Ising model on the square lattice, with J₁, J₃, J₄ and J₆

The infinite square lattice consists of the integer points (x, y), with metric R² = x² + y². Each site has a spin σ = ±1, and H = Σ J σᵢσⱼ, counting each pair once, with couplings labelled by symmetry class.

class | R² | example | pairs per site
1 | 1 | (0,0) to (1,0) | 2
3 | 4 | (0,0) to (2,0) | 2
4 | 5 | (0,0) to (2,1) | 4
6 | 9 | (0,0) to (3,0) | 2

Bound the ground-state energy per site, E₀, for (J₁, J₃, J₄, J₆) = (2, 1, −2, 1), (8, 7, −2, 1), (2, 1, 1, −2) and (−6, 4, −1, 1).

With spatial averages C = ⟨σᵢσⱼ⟩, the energy per site is E = 2J₁C₁ + 2J₃C₃ + 4J₄C₄ + 2J₆C₆. An inequality that holds in every state of a small cluster can be averaged over all the cluster's symmetry images. That makes it a linear constraint on these moments in any configuration, periodic or not. Below, a, b, c, … are the values on a cluster's sites, in order, and brackets give the classes of their pairs. Each step adds a constraint that the last optimum violates, and minimizes E again. The steps were picked from a wider search, with the final certificate known.

For (2, 1, −2, 1), E = 4C₁ + 2C₃ − 8C₄ + 2C₆. Term by term, E ≥ −16 at the moments (C₁, C₃, C₄, C₆) = (−1, −1, 1, −1).
On the triangle a (0,0), b (2,0), c (1,2) [ab in class 3; ac, bc in 4], ⟨(a+b−c)²⟩ = 3 + 2C₃ − 4C₄ ≥ 1, as the sum is odd, so L₁ = 1 + C₃ − 2C₄ ≥ 0. It was −2 at the last optimum; now linear programming gives E ≥ −12 at (−1, 1, 1, −1).
On the right triangle a (0,0), b (2,0), c (0,1) [ac in 1; ab in 3; bc in 4], (a−b+c)² ≥ 1 gives L₂ = 1 + C₁ − C₃ − C₄ ≥ 0. It was −2; now E ≥ −28/3 at (−1, −1/3, 1/3, −1).
On (0,0), (1,0), (3,0) [ab in 1; bc in 3; ac in 6], (a+b+c)² ≥ 1 gives L₃ = 1 + C₁ + C₃ + C₆ ≥ 0. It was −4/3; now E ≥ −36/5 at (−1/5, 1/5, 3/5, −1).
On the parallelogram a (2,0), b (0,−1), c (1,1), d (−1,0) [ab, bc, cd in 4; da in 6], one of a = b, b = c, c = d, d ≠ a must fail. Their failure rates obey 3(1 − C₄)/2 + (1 + C₆)/2 ≥ 1, or L₄ = 2 − 3C₄ + C₆ ≥ 0. It was −4/5; now E ≥ −7 at (−1/2, 0, 1/2, −1/2).
The certificate is E + 7 = (5/2)L₁ + (9/4)L₂ + (7/4)L₃ + (1/4)L₄, in which no term is negative. From above, a search of periodic cells suggests σ = −1 only where 2x + y ≡ 0, 1 mod 4 (4-site cell). Per cell 6 of 8, 4 of 8, 4 of 16 and 6 of 8 pairs are antiparallel, which matches the optimum, so E₀ = −7.
Relative to the ordering energy (a uniformly random configuration’s energy minus this one’s), 7, the gap went 129%, 71%, 33%, 2.9%, 0, and dropping one constraint reopens it to 71% (L₁), 26% (L₂), 33% (L₃) or 2.9% (L₄). For general couplings the multipliers are (J₁ + 2J₃ − 2J₄ − 3J₆)/2 on L₁, (5J₁ − 2J₃ − 2J₄ − 3J₆)/4 on L₂, (3J₁ + 2J₃ + 2J₄ + 3J₆)/4 on L₃ and (5J₆ − 3J₁ − 2J₃ − 2J₄)/4 on L₄. Varying J₃ alone, the proof holds for −3/2 ≤ J₃ ≤ 3/2. Below −3/2 the structure is beaten by σ = −1 only where 3x + y ≡ 0, 1, 2 mod 6 (6-site cell), with moments (−1/3, 1/3, 1/3, −1).

For (8, 7, −2, 1), E = 16C₁ + 14C₃ − 8C₄ + 2C₆. With L₁ to L₄, E ≥ −28 at (−1, −1, 0, 1).
On (0,0), (1,0), (2,0) [ab, bc in 1; ac in 3], (a+b+c)² ≥ 1 gives L₅ = 1 + 2C₁ + C₃ ≥ 0. It was −2; now E ≥ −14 at (0, −1, 0, 0).
The certificate is E + 14 = 4L₁ + 2L₃ + 7L₅ + (1 + C₃). Take σ = −1 only where x − y ≡ 0, 1 mod 4 (4-site cell). Per cell 4 of 8, 8 of 8, 8 of 16 and 4 of 8 pairs are antiparallel, which matches the optimum, so E₀ = −14.
Relative to the ordering energy, 14, the gap went 100%, 0, and dropping one constraint reopens it to 43% (L₁), 14% (L₃) or 100% (L₅). The simpler choice of σ = +1 only where x − y ≡ 0 mod 3 (3-site cell) has moments (−1/3, −1/3, 1/3, 1), so the certificate's nonzero terms are L₃ = 4/3 and 1 + C₃ = 2/3, and it lies 2·(4/3) + 2/3 = 10/3 above the lower bound.

For (2, 1, 1, −2), E = 4C₁ + 2C₃ + 4C₄ − 4C₆. With L₁ to L₅, E ≥ −10 at (−1, 1, −1, 1).
On the sites of L₃, (a+b−c)² ≥ 1 gives L₆ = 1 + C₁ − C₃ − C₆ ≥ 0. It was −2, but (−1/3, −1/3, −1, 1) still reaches −10.
On the sites of L₁, (a+b+c)² ≥ 1 gives L₇ = 1 + C₃ + 2C₄ ≥ 0. It was −4/3; now E ≥ −22/3 at (−1/3, −1/3, −1/3, 1).
On a (0,−1), b (−1,0), c (0,0), d (1,0), e (2,0), f (0,1) [ac, bc, cd, cf, de in 1; ab, ad, bf, df in a further class 2, with R² = 2; af, bd, ce in 3; ae, ef in 4; be in 6], ⟨(a−b+c+d+2e+f)²⟩ = 9 + 8C₁ + 4C₃ + 8C₄ − 4C₆ ≥ 1, so L₈ = 2 + 2C₁ + C₃ + 2C₄ − C₆ ≥ 0. It was −2/3; now E ≥ −6 at (−1/3, −1/3, 0, 1).
On a (−1,0), b (0,0), c (1,0), d (2,0), e (−1,1), f (0,1), g (1,1), k (2,1), l (0,2), m (1,2), o (2,2), add these lines, whose means follow the arrows:
  bc + bf + cd + cg + dk + fg + fl + gk + gm + ko + lm + mo → 12C₁
  bd + bl + cm + do + fk + lo → 6C₃
  6ag + 2al + bk + bm + ce + cl + co + df + dm + em + fo + kl → 18C₄
  −2ek − 8ad → −10C₆
  bg + cf + fm + gl + go − 5dg → 0, in class 2
  bo − dl → 0, in a further class 5, with R² = 8
Over 2¹¹ states the least sum is −14, so L₉ = 7 + 6C₁ + 3C₃ + 9C₄ − 5C₆ ≥ 0. It was −1; now E ≥ −50/9 at (−1/3, −1/3, 1/9, 1).
The certificate is E + 50/9 = (2/3)L₅ + (4/9)L₉ + (16/9)(1 − C₆). Take σ = +1 only at (0,0), (2,0), (1,1), (1,2), with periods (3,0), (0,3) (9-site 3×3 cell). Per cell 12 of 18, 12 of 18, 16 of 36 and 0 of 18 pairs are antiparallel, which matches the optimum, so E₀ = −50/9.
Relative to the ordering energy, 50/9, the gap went 80%, 80%, 32%, 8.0%, 0, and dropping one constraint reopens it to 5.3% (L₅) or 8.0% (L₉). For general couplings the multipliers are (2J₁ + 2J₃ − 4J₄)/3 on L₅, (2J₁ − 4J₃)/3 on L₆, 4J₄/9 on L₉ and (12J₃ − 6J₁ − 20J₄ − 18J₆)/9 on (1 − C₆). Varying J₃ alone, the proof holds for 0 ≤ J₃ ≤ 1.

For (−6, 4, −1, 1), E = −12C₁ + 8C₃ − 4C₄ + 2C₆. With L₁ to L₉, E ≥ −22 at (1, −1, 0, −1).
On the sites of L₅, (a−b+c)² ≥ 1 gives L₁₀ = 1 − 2C₁ + C₃ ≥ 0. It was −2; now E ≥ −10 at (1/3, −1/3, 1/3, −1).
On the sites of L₈, ⟨(b+c+2e−a−d−f)²⟩ = 9 − 8C₁ + 4C₃ − 8C₄ + 4C₆ ≥ 1, so L₁₁ = 2 − 2C₁ + C₃ − 2C₄ + C₆ ≥ 0. It was −2/3; now E ≥ −46/5 at (1/5, −3/5, 1/5, −3/5).
On a (1,−1), b (0,0), c (1,0), d (2,0), e (0,1), f (2,1), g (1,2) [ac, bc, be, cd, df in 1; ab, ad, ce, cf, eg, fg in 2; bd, cg, ef in 3; ae, af, bf, bg, de, dg in 4; ag in 6], ⟨(a−2b+c−2d+e+f+g)²⟩ = 13 − 14C₁ + 12C₃ − 12C₄ + 2C₆ ≥ 1, so L₁₂ = 6 − 7C₁ + 6C₃ − 6C₄ + C₆ ≥ 0. It was −4/5; now E ≥ −98/11 at (3/11, −5/11, 1/11, −9/11).
On the sites of L₉, add:
  3gk − (bc + bf + cd + dk + fg + fl + ko + lm + mo) − 5(cg + gm) → −16C₁
  5cm + 4eg + bd + bl + do + fk + lo → 14C₃
  −(bk + bm + cl + co + df + dm + fo + kl) − 2al − 4(ce + em) → −18C₄
  4ek + 2ad → 6C₆
  bg + cf + dg + fm + gl + go − 3(ck + km) → 0, in class 2
  bo − dl → 0, in class 5
Over 2¹¹ states the least sum is −14, so L₁₃ = 7 − 8C₁ + 7C₃ − 9C₄ + 3C₆ ≥ 0. It was −18/11; now E ≥ −74/9 at (1/3, −1/3, −1/9, −1).
The certificate is E + 74/9 = (4/9)L₃ + (40/9)L₁₀ + (4/9)L₁₃ + (2/9)(1 + C₆). Take σ = −1 only at (0,−1), (1,−1), (−1,0), (0,0), (1,0), (−1,1), (0,1), (1,1), (−1,2), with periods (3,3), (3,−3) (18-site 3√2×3√2 cell). Per cell 12 of 36, 24 of 36, 40 of 72 and 36 of 36 pairs are antiparallel, which matches the optimum, so E₀ = −74/9.
Relative to the ordering energy, 74/9, the gap went 168%, 22%, 12%, 8.4%, 0, and dropping one constraint reopens it to 2.2% (L₃), 55% (L₁₀) or 8.4% (L₁₃). As C₄ = −1/9 + (2/9)L₃ + (5/9)L₁₀ − (1/9)L₁₃ + (1/9)(1 + C₆), any configuration within ε of E₀ has −1/9 − (1/4)ε ≤ C₄ ≤ −1/9 + (1/2)ε.

The searches whose results were kept took 0.5 s.